LiH³⁺ at a bond length of 5, lowest π state: bounding the mean distance from the nucleus of charge 3 from both sides by a moment bootstrap

An electron moves around two fixed nuclei on the z axis: A, of charge 3, at z = −2.5, and B, of charge 1, at z = 2.5. Its distances are a from A and b from B. E is the lowest level with angular momentum 1 about the z axis. In atomic units, without the constant Coulomb energy between A and B,
  H = −∇²/2 + V, with V = −3/a − 1/b.
Take it as known from a trial state that E ≤ −1.32104. The trial state's other means are not bounds, however. The task is to bound the mean distance from the nucleus of charge 3 in the exact state, without a basis set.

The configurations are |a − b| ≤ 5 ≤ a + b. Let c = (a² + b² − 25)/(2ab), the cosine of the angle between the directions to A and B. The lowest state is unique and has no nodes beyond those that its symmetry forces, so it is χ times a function of a and b, where χ = x + iy. As ∇²χ = 0, ∇²(χf) = χΔf, where Δf = ∇²f + 2∇χ·∇f/χ. Then
  |∇a|² = 1, |∇b|² = 1, ∇a·∇b = c, Δa = 4/a, Δb = 4/b.
The quantity to bound is the mean of O = a. In the trial state, which comes from a large variational calculation, this mean is about 1.662 (computed).

Let ψ be the lowest state, ⟨X⟩ the mean of X with weight |ψ|², and g = ∇ ln(ψ/χ). For any function f, ⟨f(H − E)⟩ = 0, which after integrating by parts reads
  ⟨f|g|²/2 + f(V − E) − Δf/4⟩ = 0.
For any vector field Y, integrating by parts gives
  ⟨Y·g + div Y/2⟩ = 0,
where div includes the weight |χ|², so that div(h∇v) = ∇h·∇v + hΔv. Here Y and ∇f must stay bounded near the charges, have no jumps, and grow at most like a power, so that no boundary term is left. The bootstrap keeps a few of these identities, forgets that they come from a wave function, and allows any probability distribution of the configuration and of g that satisfies them. The bound is the most extreme mean of any allowed distribution. An identity that this distribution already satisfies can't improve it alone. One that it violates may not either, if other distributions tie with it. To prove a bound, add the identities with multipliers, so that f and Y become sums. Completing the square in g gives
  ⟨f(V − E) − Δf/4 + div Y/2 − |Y|²/(2f)⟩ ≤ 0, provided that f ≥ 0.
As f ≥ 0, this stays true with E raised to −1.32104. Call the function in these brackets U. Then if O + U ≥ C everywhere, ⟨O⟩ ≥ C, and if O − U ≤ C everywhere, ⟨O⟩ ≤ C. “Proved” means that this was verified rigorously for all configurations by Bernstein subdivision. Proved bounds are rounded outwards. Limits are for ε → 0⁺, and a vanishing probability can still add to a mean that is large there. The distributions are rounded, so they meet even the kept identities only to within about 3% of their terms.

Each round scans a list of 27 simple identities (28 for the upper bound) for single additions, taking each f with its matching Y. It also looks for groups, by adding all the identities up to some degree and, if they gain, dropping the least useful in turn. It sets aside additions that gain too little, are numerically doubtful, or would bring more than 6 new identities or 14 in all. Of the rest it keeps the one with the largest estimate of ln(old gap/new gap)/(n + 1), even if another has a better bound. Here n is the number of identities added, and the gap is to the trial state's mean of O. Any other additions shown are picked afterwards, and only if their bounds are worse and don't nearly tie. The tests on the distributions also come afterwards, and play no part in the choice.

First the lower bound. Start with (1), (2) and (3):
  (1) f = 1: ⟨|g|²⟩/2 − 3⟨1/a⟩ − ⟨1/b⟩ − E = 0.
  (2) Y = ∇a: ⟨∇a·g⟩ + 2⟨1/a⟩ = 0.
  (3) Y = ∇b: ⟨∇b·g⟩ + 2⟨1/b⟩ = 0.
With f = 0.18 and Y = 0.5∇a + 0.09∇b, ⟨O⟩ ≥ 0.62 is proved.
The allowed distribution with the smallest ⟨O⟩ is about this one (computed), which no wave function has:
  probability 1 at a = 0.63, b = 5.63 (on the axis, on the side of A), with g = −2.78∇a − 0.5∇b
  probability 1.4ε at a = 5 + ε, b = ε (at B), with g = −2.78∇a − 0.5∇b

Round 1. Some of the candidate identities, tested on this distribution with E = −1.32104:
  (4) f = b: ⟨b|g|²⟩/2 − ⟨1/b⟩ − 1 − 3⟨b/a⟩ − E⟨b⟩ = 0.
    Here the left side is 30.3 − 1.6 − 1.0 − 26.8 + 7.4 ≈ 8.3.
  (5) Y = b∇a: ⟨b∇a·g⟩ + 2⟨b/a⟩ + ⟨c⟩/2 = 0.
    Here the left side is −18.5 + 17.9 + 0.5 ≈ −0.1.
  (6) f = a: ⟨a|g|²⟩/2 − ⟨1/a⟩ − 3 − ⟨a/b⟩ − E⟨a⟩ = 0.
    Here the left side is 3.39 − 1.59 − 3.00 − 7.11 + 0.83 ≈ −7.48.
  (7) f = ab²: ⟨ab²|g|²⟩/2 − 5⟨a⟩/2 − ⟨b²/a⟩ − ⟨ab⟩ − 3⟨b²⟩ − ⟨bc⟩ − E⟨ab²⟩ = 0.
    Here the left side is 107 − 2 − 50 − 4 − 95 − 6 + 26 ≈ −24.
  (8) Y = ab²∇a: ⟨ab²∇a·g⟩ + 5⟨b²⟩/2 + ⟨abc⟩ = 0.
    Here the left side is −65.5 + 79.2 + 3.5 ≈ 17.2.
  (9) Y = ab²∇b: ⟨ab²∇b·g⟩ + 3⟨ab⟩ + ⟨b²c⟩/2 = 0.
    Here the left side is −65.5 + 10.6 + 15.8 ≈ −39.1.
  (10) Y = a∇a: ⟨a∇a·g⟩ + 5/2 = 0.
    Here the left side is −2.07 + 2.50 ≈ 0.43.
  (11) Y = a∇b: ⟨a∇b·g⟩ + 2⟨a/b⟩ + ⟨c⟩/2 = 0.
    Here the left side is −2.1 + 14.2 + 0.5 ≈ 12.6.
  (12) Y = b∇b: ⟨b∇b·g⟩ + 5/2 = 0.
    Here the left side is −18.5 + 2.5 ≈ −16.0.
Adding identities to those kept so far would give (computed):
  (4), (5) and (6): ⟨O⟩ ≥ 1.49
  (7), (8) and (9): ⟨O⟩ ≥ 1.07
  (6), (10) and (11): ⟨O⟩ ≥ 1.18
  (4), (5) and (12): ⟨O⟩ ≥ 1.27
Keep (4), (5) and (6). Leaving one of them out would give, for example (computed):
  (4) and (5) alone: ⟨O⟩ ≥ 1.27
  (4) and (6) alone: ⟨O⟩ ≥ 0.90
With f = 2.22 − 0.3a + 3.024b and Y = (1 + 5b)∇a + 2.2∇b, ⟨O⟩ ≥ 1.49 is proved.
The allowed distribution with the smallest ⟨O⟩ is about this one (computed), which no wave function has:
  probability 0.59 at a = 1.08, b = 4.69 (on the side of A), with g = −1.52∇a − 0.14∇b
  probability 0.31 at a = 1.8, b = 6.8 (on the axis, on the side of A), with g = −1.57∇a − 0.099∇b
  probability 0.06 at a = 0.9, b = 4.1 (between A and B, on the side of A), with g = −1.5∇a − 0.15∇b
  probability 0.04 at a = 6, b = 1 (on the axis, on the side of B), with g = −1.74∇a − 0.639∇b

Round 2. Some of the candidate identities, tested on this distribution with E = −1.32104:
  (13) f = a³: ⟨a³|g|²⟩/2 − 9⟨a⟩/2 − ⟨a³/b⟩ − 3⟨a²⟩ − E⟨a³⟩ = 0.
    Here the left side is 27.8 − 6.7 − 9.1 − 9.5 + 14.8 ≈ 17.3.
  (14) Y = a³∇a: ⟨a³∇a·g⟩ + 7⟨a²⟩/2 = 0.
    Here the left side is −24.7 + 11.1 ≈ −13.6.
  (15) Y = a³∇b: ⟨a³∇b·g⟩ + 2⟨a³/b⟩ + 3⟨a²c⟩/2 = 0.
    Here the left side is −23.4 + 18.2 + 3.4 ≈ −1.8.
  (10) as above.
    Here the left side is −2.53 + 2.50 ≈ −0.03.
  (11) as above.
    Here the left side is −1.34 + 0.94 + 0.09 ≈ −0.31.
Adding identities to those kept so far would give (computed):
  (13), (14) and (15): ⟨O⟩ ≥ 1.574
  (10): ⟨O⟩ ≥ 1.513
  (11): ⟨O⟩ ≥ 1.518
Keep (13), (14) and (15). Leaving one of them out would give, for example (computed):
  (13) and (14) alone: ⟨O⟩ ≥ 1.552
  (13) and (15) alone: ⟨O⟩ ≥ 1.568
With f = 3.608 − 0.4a + 1.224b + 0.0013a³ and Y = (4.4 + 2b − 0.007a³)∇a + (0.93 + 0.005a³)∇b, ⟨O⟩ ≥ 1.57 is proved.
The allowed distribution with the smallest ⟨O⟩ is about this one (computed), which no wave function has:
  probability 0.7369999998 at a = 1.54, b = 4.64 (on the side of A), with g = −1.57∇a − 0.11∇b
  probability 0.14 at a = 0.5, b = 5.5 (on the axis, on the side of A), with g = −1.52∇a − 0.092∇b
  probability 0.12 at a = 2.9, b = 7.9 (on the axis, on the side of A), with g = −1.65∇a − 0.087∇b
  probability 0.003 at a = 5.37, b = 0.37 (on the axis, on the side of B), with g = −1.92∇a − 0.806∇b
  probability 0.0000000002 at a = 1005, b = 1010 (on the axis, on the side of A), with g = 5.38∇a − 3.84∇b

Round 3. Some of the candidate identities, tested on this distribution with E = −1.32104:
  (16) Y = a²∇b: ⟨a²∇b·g⟩ + 2⟨a²/b⟩ + ⟨ac⟩ = 0.
    Here the left side is −2.03 + 1.49 + 0.35 ≈ −0.19.
  (12) as above.
    Here the left side is −2.85 + 2.50 ≈ −0.35.
  (11) as above.
    Here the left side is −0.749 + 0.690 + 0.103 ≈ 0.044.
  (10) as above.
    Here the left side is −2.53 + 2.50 ≈ −0.03.
Adding identities to those kept so far would give (computed):
  (16): ⟨O⟩ ≥ 1.577
  (12): ⟨O⟩ ≥ 1.575
  (10), (11) and (12): ⟨O⟩ ≥ 1.631
Keep (10), (11) and (12). Leaving one of them out would give, for example (computed):
  (11) and (12) alone: ⟨O⟩ ≥ 1.587
  (10) and (12) alone: ⟨O⟩ ≥ 1.621
With f = 13.844 − 2.42a + 0.65b + 0.0076a³ and Y = (19.46 − 3a + b + 0.003a³)∇a + (0.775 + 0.23a − 0.04b − 0.002a³)∇b, ⟨O⟩ ≥ 1.63 is proved.
The allowed distribution with the smallest ⟨O⟩ is about this one (computed), which no wave function has:
  probability 0.647 at a = 1.43, b = 4.65 (on the side of A), with g = −1.48∇a − 0.068∇b
  probability 0.25 at a = 2.58, b = 6.44 (on the side of A), with g = −1.53∇a − 0.09∇b
  probability 0.1 at a = 0.5, b = 5.5 (on the axis, on the side of A), with g = −1.45∇a − 0.041∇b
  probability 0.003 at a = 5.48, b = 0.48 (on the axis, on the side of B), with g = −1.86∇a − 0.786∇b

Round 4. Some of the candidate identities, tested on this distribution with E = −1.32104:
  (17) Y = a²∇a: ⟨a²∇a·g⟩ + 3⟨a⟩ = 0.
    Here the left side is −4.88 + 4.91 ≈ 0.03.
  (18) f = a²: ⟨a²|g|²⟩/2 − 5/2 − ⟨a²/b⟩ − 3⟨a⟩ − E⟨a²⟩ = 0.
    Here the left side is 3.90 − 2.50 − 0.74 − 4.91 + 4.10 ≈ −0.15.
  (19) Y = b²∇b: ⟨b²∇b·g⟩ + 3⟨b⟩ = 0.
    Here the left side is −15.4 + 15.5 ≈ 0.1.
Adding identities to those kept so far would give (computed):
  (17) and (18): ⟨O⟩ ≥ 1.642
  (19): no gain (meaning under about 1% of what is left to gain)
Keep (17) and (18). Leaving one of them out would give, for example (computed):
  (17) alone: ⟨O⟩ ≥ 1.632
  (18) alone: ⟨O⟩ ≥ 1.632
With f = 14.6057 + 0.219a + 0.49b − 0.94a² + 0.086a³ and Y = (22.21 + 0.03a + 0.7b − 1.3a² + 0.12a³)∇a + (0.617 + 0.4a − 0.05b − 0.007a³)∇b, ⟨O⟩ ≥ 1.6416 is proved.

Now the upper bound. Start with (1), (2) and (3).
No bound is found with these alone, so the search first adds (6) and (12).
With f = 1 + 1.1a and Y = 3∇a + (4.5 − 0.8b)∇b, ⟨O⟩ ≤ 2.67 is proved.

Round 1. Adding identities to those kept so far would give (computed):
  (11): ⟨O⟩ ≤ 2.10
  (10): no gain
Keep (11). With f = 1.6 + a and Y = 4∇a + (0.1 + 0.7a − 0.14b)∇b, ⟨O⟩ ≤ 2.12 is proved.
The allowed distribution with the largest ⟨O⟩ is about this one (computed), which no wave function has:
  probability 0.74 at a = 1.66, b = 5.66 (on the side of A), with g = −1.23∇a − 0.14∇b
  probability 0.15 at a = 0.8, b = 4.2 (between A and B, on the side of A), with g = −1.67∇a − 0.03∇b
  probability 0.11 at a = 6.7, b = 1.7 (on the axis, on the side of B), with g = −0.482∇a − 0.548∇b

Round 2. Some of the candidate identities, tested on this distribution with E = −1.32104:
  (10) as above.
    Here the left side is −2.56 + 2.50 ≈ −0.06.
  (20) f = ab: ⟨ab|g|²⟩/2 − ⟨a/b⟩ − ⟨b/a⟩ − ⟨a⟩ − 3⟨b⟩ − ⟨c⟩/2 − E⟨ab⟩ = 0.
    Here the left side is 7.3 − 0.7 − 3.3 − 2.1 − 15.0 − 0.2 + 11.5 ≈ −2.5.
  (21) Y = ab∇b: ⟨ab∇b·g⟩ + 5⟨a⟩/2 + ⟨bc⟩/2 = 0.
    Here the left side is −5.89 + 5.21 + 0.87 ≈ 0.19.
  (4) as above.
    Here the left side is 4.5 − 0.2 − 1.0 − 10.0 + 6.6 ≈ −0.1.
  (5) as above.
    Here the left side is −6.68 + 6.68 + 0.17 ≈ 0.17.
  (22) Y = ab∇a: ⟨ab∇a·g⟩ + 5⟨b⟩/2 + ⟨ac⟩/2 = 0.
    Here the left side is −11.2 + 12.5 + 0.6 ≈ 1.9.
Adding identities to those kept so far would give (computed):
  (10): ⟨O⟩ ≤ 2.09
  (4) and (5): ⟨O⟩ ≤ 1.96
  (20), (21) and (22): ⟨O⟩ ≤ 1.79
Keep (20), (21) and (22). Leaving one of them out would give, for example (computed):
  (20) and (21) alone: no gain
  (20) and (22) alone: ⟨O⟩ ≤ 2.03
With f = 1.83 + 1.32a + 0.1231ab and Y = (4 + 0.4ab)∇a + (−0.62 + 1.2a + 0.15b − 0.2ab)∇b, ⟨O⟩ ≤ 1.799 is proved.
The allowed distribution with the largest ⟨O⟩ is about this one (computed), which no wave function has:
  probability 0.622 at a = 1.54, b = 4.85 (on the side of A), with g = −1.46∇a − 0.097∇b
  probability 0.21 at a = 0.87, b = 5.87 (on the axis, on the side of A), with g = −1.68∇a − 0.078∇b
  probability 0.097 at a = 1.1, b = 3.9 (between A and B, on the side of A), with g = −1.5∇a − 0.11∇b
  probability 0.045 at a = 7.5, b = 2.5 (on the axis, on the side of B), with g = −0.819∇a − 0.357∇b
  probability 0.026 at a = 8, b = 8 (in the midplane), with g = −1.46∇a + 0.13∇b
  probability 0.23ε² at a = 1/ε, b = 1/ε + 5 (far away, on the axis, on the side of A), with g = −3.25∇a + 1.62∇b

Round 3. Some of the candidate identities, tested on this distribution with E = −1.32104:
  (23) f = b²: ⟨b²|g|²⟩/2 − 5/2 − 3⟨b²/a⟩ − ⟨b⟩ − E⟨b²⟩ = 0.
    Here the left side is 30.4 − 2.5 − 58.2 − 4.9 + 33.7 ≈ −1.5.
  (24) Y = b²∇a: ⟨b²∇a·g⟩ + 2⟨b²/a⟩ + ⟨bc⟩ = 0.
    Here the left side is −39.2 + 38.8 + 1.3 ≈ 0.9.
  (19) as above.
    Here the left side is −15.8 + 14.8 ≈ −1.0.
  (5) as above.
    Here the left side is −7.53 + 7.52 + 0.11 ≈ 0.10.
  (17) as above.
    Here the left side is −8.21 + 5.38 ≈ −2.83.
  (10) as above.
    Here the left side is −2.55 + 2.50 ≈ −0.05.
Adding identities to those kept so far would give (computed):
  (19), (23) and (24): ⟨O⟩ ≤ 1.772
  (5): ⟨O⟩ ≤ 1.765
  (17): ⟨O⟩ ≤ 1.741
  (10): ⟨O⟩ ≤ 1.791
Keep (17). With f = 1.564 + 1.05a + 0.18ab and Y = (3.4 − 0.04a² + 0.44ab)∇a + (−0.315 + 0.9a + 0.06b − 0.11ab)∇b, ⟨O⟩ ≤ 1.744 is proved.
The allowed distribution with the largest ⟨O⟩ is about this one (computed), which no wave function has:
  probability 0.714 at a = 2.06, b = 5.38 (on the side of A), with g = −1.42∇a − 0.11∇b
  probability 0.16 at a = 0.75, b = 4.25 (between A and B, on the side of A), with g = −1.63∇a − 0.09∇b
  probability 0.11 at a = 0.6, b = 5.6 (on the axis, on the side of A), with g = −1.74∇a − 0.068∇b
  probability 0.016 at a = 5.7, b = 0.9 (on the side of B), with g = −0.514∇a − 0.508∇b
  probability 0.071ε² at a = 1/ε, b = 1/ε + 5 (far away, on the axis, on the side of A), with g = −2.22∇a + 0.61∇b

Round 4. Some of the candidate identities, tested on this distribution with E = −1.32104:
  (10) as above.
    Here the left side is −2.54 + 2.50 ≈ −0.04.
  (19) as above.
    Here the left side is −15.0 + 15.5 ≈ 0.5.
  (5) as above.
    Here the left side is −7.79 + 7.60 + 0.11 ≈ −0.08.
Adding identities to those kept so far would give (computed):
  (10): ⟨O⟩ ≤ 1.721
  (19): ⟨O⟩ ≤ 1.732
  (5): no gain
Keep (10). With f = 11.772 − 0.91a + 0.54ab and Y = (18.6 − 3a − 0.07a² + ab)∇a + (−0.2 + 1.3a + 0.02b − 0.08ab)∇b, ⟨O⟩ ≤ 1.724 is proved.

Together, 1.6416 ≤ ⟨O⟩ ≤ 1.724.